The magnetization curve of the spin-½ Heisenberg double comb

Each cell n ∈ ℤ has spins aₙ, bₙ and cₙ of length ½ (ħ = 1), and

H = H₀ − h Sᶻ_total, with H₀ = Σₙ [bₙ·bₙ₊₁ − 2 (aₙ·bₙ + bₙ·cₙ)].

Bound M, the ground state's Sᶻ per cell, for h ≥ 0.

Bounds on energies, M and h are rounded outwards (lower ones down, upper ones up). Widths come from the printed bounds.

Let e(h) be the ground-state energy per cell. At h = 1, the translates of

K = b₁·b₂ − 2 a₂·b₂ − 2 b₁·c₁ − aᶻ₂ − 0.5 bᶻ₁ − 0.5 bᶻ₂ − cᶻ₁

add up to H. The sectors of K begin at 0.75 for total Sᶻ = −2 (1 state), −0.531 for −1 (4), −1.552 for 0 (6), −2.25 for 1 (4) and −2.25 for 2 (1). So e(1) ≥ −2.25.

Below, L ≤ e comes in the same way from clusters of up to ten spins, with the best added operator that cancels between translates. A matrix-product state with ⟨H₀⟩ ≤ ε and magnetization m (both rounded safely) gives e ≤ U = ε − hm, rounded up. Reversing all spins shows that M ≥ 0 for h > 0. A ground state at h is a trial state at h′, so (h′ − h)M ≤ U(h) − L(h′), and the best h′ on each side gives the last column. A cluster certificate proves M = 1.5 for h > 1.001.

h | ε | m | U | L | proved M
0 | −1.3372 | 0 | −1.3372 | −1.356 | within ±0.26
0.1 | −1.3236 | 0.2493 | −1.3485 | −1.363 | 0 to 0.54
0.2 | −1.2827 | 0.5237 | −1.3874 | −1.402 | 0.24 to 0.82
0.3 | −1.2269 | 0.7487 | −1.4515 | −1.469 | 0.49 to 1.02
0.4 | −1.1678 | 0.919 | −1.5354 | −1.556 | 0.66 to 1.14
0.5 | −1.1125 | 1.0425 | −1.6337 | −1.654 | 0.82 to 1.24
0.6 | −1.065 | 1.1294 | −1.7426 | −1.763 | 0.93 to 1.27
0.7 | −1.0214 | 1.1965 | −1.8589 | −1.882 | 1.02 to 1.31
0.8 | −0.9743 | 1.2594 | −1.9818 | −2.005 | 1.09 to 1.35
0.9 | −0.9124 | 1.332 | −2.1112 | −2.128 | 1.16 to 1.39
1 | −0.74999 | 1.5 | −2.24999 | −2.25 | 1.22 to 1.5
1.1 | −0.75 | 1.5 | −2.4 | −2.4 | 1.5

The trial magnetization rises at every step of this grid until it saturates.

At h = 0.5, the rows 0.3 and 1 give (−1.469 + 1.6337)/0.2 ≤ M ≤ (−1.6337 + 2.25)/0.5. That interval depends on the cluster (a run of sites in the order a₁, b₁, c₁, a₂, …) as follows.

best of up to three clusters of each length, by the sum of both L | L(0.3) | L(1) | M(0.5) | width, as a part of saturation | time
b₁…b₂ | −1.629 | −2.25 | 0.02 to 1.24 | 81% | 0.05 s
a₁…b₂ | −1.588 | −2.25001 | 0.22 to 1.24 | 68% | 0.08 s
a₁…c₂ | −1.565 | −2.25001 | 0.34 to 1.24 | 60% | 0.08 s
b₁…b₃ | −1.504 | −2.25001 | 0.64 to 1.24 | 40% | 0.2 s
a₁…b₃ | −1.486 | −2.25001 | 0.73 to 1.24 | 34% | 0.5 s
a₁…c₃ | −1.476 | −2.25001 | 0.78 to 1.24 | 31% | 1 s
first table (up to 10 spins) | −1.469 | −2.25 | 0.82 to 1.24 | 28% | 12 s

The rounded table can't prove an exactly flat plateau, but it limits how wide one can be. A state of magnetization M has ⟨H₀⟩ ≥ L + hM for every row of the first table. To be a ground state it must lie at or below every trial energy, which is possible only between the fields listed here for chosen values of M.

M | ⟨H₀⟩ ≥ | lowest h | highest h
0 | −1.356 | 0 | (−1.3236 + 1.356)/0.2493 ≤ 0.13
1/2 | −1.302 | (−1.302 + 1.3236)/(0.5 − 0.2493) ≥ 0.08 | (−1.2269 + 1.302)/(0.7487 − 0.5) ≤ 0.31
1 | −1.154 | (−1.154 + 1.2269)/(1 − 0.7487) ≥ 0.29 | (−1.0214 + 1.154)/(1.1965 − 1) ≤ 0.68